Free energy of the Ising model with couplings of both signs on the honeycomb lattice with second neighbours

The infinite honeycomb lattice with second neighbours has sites A and B in each cell (x,y). With a bare letter meaning cell 0, the bonds of type 1 are the translates of A–B, A–B(−1,0) and A–B(0,−1); those of type 2 are the translates of A–A(1,0), A–A(0,1), A–A(1,−1), B–B(1,0), B–B(0,1) and B–B(1,−1). Each site has a spin + or −, and δᵢⱼ is 1 for equal spins and 0 otherwise. The Boltzmann weight has a factor (8/7)^δᵢⱼ for each bond of type 1 and (3/4)^δᵢⱼ for each bond of type 2. Up to a shift of the energy's zero, that is H = −ΣJσᵢσⱼ with βJ₁ = 0.067 and βJ₂ = −0.144. Z sums these weights on a box of N sites with free boundaries. Bound p = lim (ln Z)/N, which is −βf per site.

Bounds are rounded outwards (lower ones down, upper ones up). Gaps and percentages come from the printed numbers.

The best product state found is uniform. By Gibbs–Bogoliubov, p is at least any state's entropy plus its mean log weight, here ln 2 + (3/4) ln(8/7) + (3/2) ln(3/4), so p ≥ 0.3617.

Order the sites by y, then x, then letter, and write the weight as a product of one factor W per site, which depends on that site and on a few earlier ones, its shield. Summing over the last site turns its W into a number R(shield), and so on backwards, so each site multiplies Z by between min R and max R. Moving a positive factor from some sites in one W to their translates in another leaves p unchanged, and can make R more even. Each site is numbered 0, and its shield 1, 2, … is the first k of its list, but always includes those before the semicolon, with which it interacts.
A: B(−1,0), A(−1,0), A(1,−1), B(0,−1), A(0,−1); A(2,−1), B(1,−1), B(2,−1), A(3,−1), B(−2,0), A(−2,0), B(3,−1)
B: A, B(−1,0), B(1,−1), B(0,−1); B(2,−1), A(2,−1), A(1,−1), B(3,−1), A(3,−1), B(−2,0), A(−1,0), A(4,−1)
Shield states are listed up to reversing all spins.

With nothing moved, only the sites that interact with site 0 matter.
A: W = (8/7)^(δ₀₁ + δ₀₄) · (3/4)^(δ₀₂ + δ₀₃ + δ₀₅), so R(+++++) = 0.551 + 1 = 1.551, R(++++−) = R(++−++) = R(+−+++) = 0.735 + 0.750 = 1.485, R(+++−+) = R(+−−−−) = 0.482 + 1.143 = 1.625, R(++−+−) = R(+−++−) = R(+−−++) = 0.9796 + 0.5625 ≈ 1.542, R(+−−+−) = 1.306 + 0.422 = 1.728, and otherwise R = 1.500.
B: W = (8/7)^δ₀₁ · (3/4)^(δ₀₂ + δ₀₃ + δ₀₄), so R(++++) = 27/56 + 1 = 83/56, R(+++−) = R(++−+) = R(+−++) = 9/14 + 3/4 = 39/28, R(++−−) = R(+−+−) = R(+−−+) = 6/7 + 9/16 = 159/112, R(+−−−) = 8/7 + 27/64 = 701/448.
Hence, rounding outwards, 1.484 × 39/28 ≤ e^(2p) ≤ 1.728 × 701/448, and 0.363 ≤ p ≤ 0.498.

At k = 4, move factors from 2,5 of A to 0,3 of A; 3,4 of A to 0,1 of A; 3,5 of A to 0,2 of A; 2,4 of B to 0,3 of B and 3,4 of B to 0,2 of B.
A: W = (8/7)^(δ₀₁ + δ₀₄) · (3/4)^(δ₀₂ + δ₀₃ + δ₀₅) · (23/22)^(δ₀₃ − δ₂₅) · (40/41)^(δ₀₁ − δ₃₄) · (18/17)^(δ₀₂ − δ₃₅), so R(+++++) = 1.477, R(++++−) = 1.582, R(+++−+) = 1.503, R(+++−−) = 1.551, R(++−++) = 0.726 + 0.750 = 1.476, R(++−+−) = 1.511, R(++−−+) = 1.530, R(++−−−) = 1.508, R(+−+++) = 1.494, R(+−++−) = 1.564, R(+−+−+) = 1.476, R(+−+−−) = 1.487, R(+−−++) = 1.578, R(+−−+−) = 1.573, R(+−−−+) = 0.8571 + 0.7294 ≈ 1.587, R(+−−−−) = 1.527.
B: W = (8/7)^δ₀₁ · (3/4)^(δ₀₂ + δ₀₃ + δ₀₄) · (22/21)^(δ₀₂ + δ₀₃ − δ₂₄ − δ₃₄), so R(++++) = 0.482 + 0.911 = 1.393, R(+++−) = 0.706 + 0.750 = 1.456, R(++−+) = R(+−++) = 0.643 + 0.750 = 1.393, R(++−−) = R(+−+−) = 0.857 + 0.563 = 1.420, R(+−−+) = 0.857 + 0.617 = 1.474, R(+−−−) = 1.041 + 0.422 = 1.463.
Hence, rounding outwards, 1.475 × 1.392 ≤ e^(2p) ≤ 1.587 × 1.475, and 0.359 ≤ p ≤ 0.426.

Next, arbitrary moved factors are optimized for each side separately, the lower one by a local search. The upper bound is then the Markov entropy decomposition, which replaces the entropy per site by that of a site given its shield. Gaps are relative to Δ = p − 0.3618, the gain over uniformly random states, which is 0.0282 at the midpoint of the best bounds.
k | shield states | p ≥ | p ≤ | gap/Δ | time
4 | 24 | 0.370 | 0.407 | 131% | 0.06 s
5 | 32 | 0.377 | 0.401 | 85% | 0.05 s
6 | 64 | 0.378 | 0.400 | 78% | 0.08 s
7 | 128 | 0.3873 | 0.3927 | 19% | 0.07 s
8 | 256 | 0.3878 | 0.3922 | 16% | 0.1 s
9 | 512 | 0.3881 | 0.3919 | 13% | 0.2 s
10 | 1,024 | 0.3888 | 0.3912 | 8.5% | 0.5 s
11 | 2,048 | 0.38969 | 0.39036 | 2.4% | 2 s
12 | 4,096 | 0.38975 | 0.39030 | 2.0% | 8 s

Adding B(1,−1) for A and A(1,−1) for B at k = 7 divides the gap by 4.1, while adding A(2,−1) for A and A(2,−1) for B at k = 6 removes 8.3% of it. The Bethe approximation, 0.3960, lies 20% of Δ above the best upper bound. At k = 9, the upper bound is 0.498 with nothing moved, no better with one-site factors, 0.3921 with pairs, no better with triples and 0.3919 with four-site factors, as with all factors.

The local distribution that attains the k = 12 upper bound has, uncertified, ⟨δᵢⱼ⟩ = 0.522 on type 1 and ⟨δᵢⱼ⟩ = 0.444 on type 2, against 0.500 and 0.500 in the product state. With the weight (3/4)^(δᵢⱼ) changed to w^(δᵢⱼ), w = 5/7 gives p ≤ 0.32581 and w = 63/80 gives p ≤ 0.45591. As p is convex in ln w, with slope 3⟨δᵢⱼ⟩ on type 2, chords to p ≥ 0.38975 prove 0.436 ≤ ⟨δᵢⱼ⟩ ≤ 0.453, averaged over bonds of type 2.